Where Temple's bound loses for ¹Σ⁺, ³Σ⁺ and ³Π in LiHeH₂⁵⁺ (line, R = 2.5 bohr)

Two electrons move in the continuum around fixed nuclei: Li, He, H(1) and H(2) lie on a line in that order, with spacing R, where R = 2.5. In atomic units Ĥ = h₁ + h₂ + 1/r₁₂, with h = −∇²/2 − 3/r_Li − 2/r_He − 1/r_H(1) − 1/r_H(2). Energies omit the nuclear repulsion, 1/2.5 + 2/2.5 + 6/2.5 + 2/5 + 3/5 + 3/7.5 = 5. The point group is C∞v, of whose rotations about the z axis only multiples of 45° are used to sort the states. In each of the sectors ¹Σ⁺ (totally symmetric), ³Σ⁺ and ³Π (transforming like x), the levels are E₀ ≤ E₁ ≤ …, with each multiplet counted once. How is a trial function's residual spread over kinetic energy, and what does weighting it gain?

Bounds are rounded outwards (lower ones and ρ down, upper ones up), and gaps and percentages come from the printed numbers. Gaps, w and w·m are rounded up, and shares of ‖r‖² down.

Certified lower bounds on the levels of h include −5.645 (1σ), −3.811 (2σ), −2.444 (3σ), −2.277 (1π), −2.224 (4σ), −1.880 (2π) and −1.445 (3π). Their sums bound the levels of Ĥ, as the repulsion is positive. Bazley's projection, 1/r₁₂ ≥ (Q r₁₂ Q)⁻¹ with Q spanned by the pairs of 38 orbitals, restores part of it:

sector | some low configurations without repulsion | Bazley's E₀ ≥ | Bazley's E₁ ≥
¹Σ⁺ | (1σ)² −11.290, 1σ 2σ −9.456, 1σ 3σ −8.089 | −9.727 | −9.034
³Σ⁺ | 1σ 2σ −9.456, 1σ 3σ −8.089, 1σ 4σ −7.869 | −9.045 | −7.728
³Π | 1σ 1π −7.922, 1σ 2π −7.525, 1σ 3π −7.090 | −7.400 | −7.082

For a normalized ψ of K symmetrized correlated Gaussians, λ = ⟨Ĥ⟩ is an upper bound and r = (Ĥ − λ)ψ is the residual. If λ < ρ ≤ E₁, then (Ĥ − E₀)(Ĥ − ρ) ≥ 0, which gives Temple's E₀ ≥ λ − ‖r‖²/(ρ − λ). Even with half its kinetic energy, h is certified to stay above −12.8. So with T the electrons' kinetic energy and any s > 0, Ĥ + c ≥ (T + s)/2 for c = 25.6 + s/2. Dividing the product by Ĥ + c discounts the residual's short wavelengths, and gives the weighted bound E₀ ≥ λ − μ(ρ + c)/(ρ − λ) for a certified μ ≥ 2⟨r|(T + s)⁻¹|r⟩. Both norms are rounded up far enough to cover the rounding of λ.

Both norms come from m(t) = ⟨r|exp(−tT)|r⟩, in which kinetic energies above about 1/t are damped: ‖r‖² = m(0), and μ must be at least 2∫exp(−st)m(t)dt over t > 0. That integrand is convex, so trapezoids overestimate it, and any μ ≥ Σ w·m will do. The weight w is exp(−st) times the lengths of the intervals beside t, with 2/s for the unbounded one. Each sector's first table has m for several bases, and that sum for the largest, all rounded up. Its second compares some smaller bases' gaps with their error, estimated by the height δ of their λ above the best one.

¹Σ⁺ has ρ = −9.034, s = 5 and c = 28.1:

t | m, K = 16 | m, K = 64 | m, K = 256 | w | w·m
0 | 7.85 | 1.17 | 0.279 | 2.00×10⁻⁷ | 5.58×10⁻⁸
2×10⁻⁷ | not computed | not computed | 0.0274 | 1.00×10⁻⁶ | 2.74×10⁻⁸
1×10⁻⁶ | not computed | not computed | 0.00419 | 4.80×10⁻⁶ | 2.02×10⁻⁸
5×10⁻⁶ | not computed | 0.121 | 0.000797 | 1.90×10⁻⁵ | 1.52×10⁻⁸
2×10⁻⁵ | not computed | 0.0468 | 0.000259 | 9.50×10⁻⁵ | 2.47×10⁻⁸
0.0001 | 1.60 | 0.0138 | 8.51×10⁻⁵ | 0.000480 | 4.09×10⁻⁸
0.0005 | 0.474 | 0.00355 | 3.25×10⁻⁵ | 0.00190 | 6.18×10⁻⁸
0.002 | 0.162 | 0.00104 | 1.28×10⁻⁵ | 0.00941 | 1.21×10⁻⁷
0.01 | 0.0371 | 0.000250 | 3.36×10⁻⁶ | 0.0457 | 1.54×10⁻⁷
0.05 | 0.00669 | 5.99×10⁻⁵ | 4.82×10⁻⁷ | 0.148 | 7.14×10⁻⁸
0.2 | 0.00131 | 1.17×10⁻⁵ | 4.97×10⁻⁸ | 0.203 | 1.01×10⁻⁸

The sum is at most 6.03×10⁻⁷. With μ = 6.03×10⁻⁷ and λ = −9.5693351 the gap is 6.03×10⁻⁷·19.066/0.5353351 ≤ 0.0000215, against Temple's 0.279/0.5353351 ≤ 0.522. So E₀ ∈ [−9.5693566, −9.5693351].

K | λ | δ | ‖r‖² | μ | Temple gap/δ | weighted gap/δ
2 | −9.366 | 0.203 | 35.8 | 0.397 | 531 | 112
4 | −9.514 | 0.0553 | 23.1 | 0.109 | 870 | 78
8 | −9.554 | 0.0153 | 13.1 | 0.0274 | 1647 | 66

³Σ⁺ has ρ = −7.728, s = 10 and c = 30.6:

t | m, K = 16 | m, K = 64 | m, K = 256 | w | w·m
0 | 5.94 | 1.11 | 0.259 | 2.00×10⁻⁷ | 5.18×10⁻⁸
2×10⁻⁷ | not computed | not computed | 0.0442 | 1.00×10⁻⁶ | 4.42×10⁻⁸
1×10⁻⁶ | not computed | not computed | 0.00749 | 4.80×10⁻⁶ | 3.60×10⁻⁸
5×10⁻⁶ | not computed | 0.188 | 0.00151 | 1.90×10⁻⁵ | 2.87×10⁻⁸
2×10⁻⁵ | not computed | 0.0738 | 0.000520 | 9.50×10⁻⁵ | 4.94×10⁻⁸
0.0001 | 1.46 | 0.0270 | 0.000197 | 0.000480 | 9.46×10⁻⁸
0.0005 | 0.471 | 0.00768 | 7.97×10⁻⁵ | 0.00190 | 1.52×10⁻⁷
0.002 | 0.138 | 0.00201 | 3.15×10⁻⁵ | 0.00932 | 2.94×10⁻⁷
0.01 | 0.0334 | 0.000502 | 7.09×10⁻⁶ | 0.0435 | 3.09×10⁻⁷
0.05 | 0.00737 | 0.000112 | 9.27×10⁻⁷ | 0.116 | 1.08×10⁻⁷
0.2 | 0.00139 | 1.79×10⁻⁵ | 1.04×10⁻⁷ | 0.0474 | 4.93×10⁻⁹

The sum is at most 1.18×10⁻⁶. With μ = 1.18×10⁻⁶ and λ = −9.0351640 the gap is 1.18×10⁻⁶·22.872/1.3071640 ≤ 0.0000207, against Temple's 0.259/1.3071640 ≤ 0.199. So E₀ ∈ [−9.0351847, −9.0351640].

K | λ | δ | ‖r‖² | μ | Temple gap/δ | weighted gap/δ
1 | −8.052 | 0.983 | 28.3 | 1.15 | 89 | 83
2 | −8.604 | 0.431 | 27.9 | 0.521 | 74 | 32
4 | −8.923 | 0.112 | 21.1 | 0.172 | 158 | 29
8 | −9.011 | 0.0242 | 13.4 | 0.0386 | 432 | 28

³Π has ρ = −7.082, s = 10 and c = 30.6 (its Gaussians also reach ³Φ, which Bazley's bound puts above −6.665):

t | m, K = 16 | m, K = 64 | m, K = 256 | w | w·m
0 | 5.72 | 1.49 | 0.435 | 1.00×10⁻⁶ | 4.35×10⁻⁷
1×10⁻⁶ | not computed | not computed | 0.0587 | 5.00×10⁻⁶ | 2.94×10⁻⁷
5×10⁻⁶ | not computed | not computed | 0.0149 | 1.90×10⁻⁵ | 2.84×10⁻⁷
2×10⁻⁵ | not computed | 0.171 | 0.00585 | 9.50×10⁻⁵ | 5.56×10⁻⁷
0.0001 | 1.49 | 0.0560 | 0.00182 | 0.000480 | 8.74×10⁻⁷
0.0005 | 0.471 | 0.0171 | 0.000614 | 0.00190 | 1.17×10⁻⁶
0.002 | 0.191 | 0.00608 | 0.000243 | 0.00932 | 2.27×10⁻⁶
0.01 | 0.0535 | 0.00172 | 8.08×10⁻⁵ | 0.0435 | 3.52×10⁻⁶
0.05 | 0.0133 | 0.000403 | 2.32×10⁻⁵ | 0.116 | 2.70×10⁻⁶
0.2 | 0.00310 | 8.44×10⁻⁵ | 4.98×10⁻⁶ | 0.0474 | 2.37×10⁻⁷

The sum is at most 1.24×10⁻⁵. With μ = 1.24×10⁻⁵ and λ = −7.385778 the gap is 1.24×10⁻⁵·23.518/0.303778 ≤ 0.000960, against Temple's 0.435/0.303778 ≤ 1.44. So E₀ ∈ [−7.386738, −7.385778].

K | λ | δ | ‖r‖² | μ | Temple gap/δ | weighted gap/δ
2 | −7.172 | 0.214 | 23.3 | 0.272 | 1210 | 332
4 | −7.301 | 0.0848 | 16.5 | 0.0800 | 888 | 101
8 | −7.360 | 0.0258 | 10.7 | 0.0305 | 1492 | 100

At most 2.72 m(t) of ‖r‖² can lie at kinetic energies T < 1/t, so the rest lies higher. That share is shown for the largest basis, using a lower bound on its ‖r‖². The table also gives the factors by which the error and the two norms fall as K grows, and the enclosure's width relative to the ionization energy (the ion's ground energy, from a separate trial function, less this level's upper bound: −5.638 + 9.569 = 3.931 for ¹Σ⁺, −5.638 + 9.035 = 3.397 for ³Σ⁺, −5.638 + 7.385 = 1.747 for ³Π).

sector | share of ‖r‖² | K | δ falls by | μ by | ‖r‖² by | width | seconds for the largest basis
¹Σ⁺ | 1 − 2.72·0.0274/0.278 ≥ 73% at T > 5000000 | 2 → 8 | 13 | 14 | 2.7 | 0.00055% | 56
³Σ⁺ | 1 − 2.72·0.00749/0.257 ≥ 92% at T > 1000000 | 2 → 8 | 18 | 13 | 2.1 | 0.00061% | 60
³Π | 1 − 2.72·0.0149/0.434 ≥ 90% at T > 200000 | 2 → 8 | 8.3 | 8.9 | 2.2 | 0.055% | 100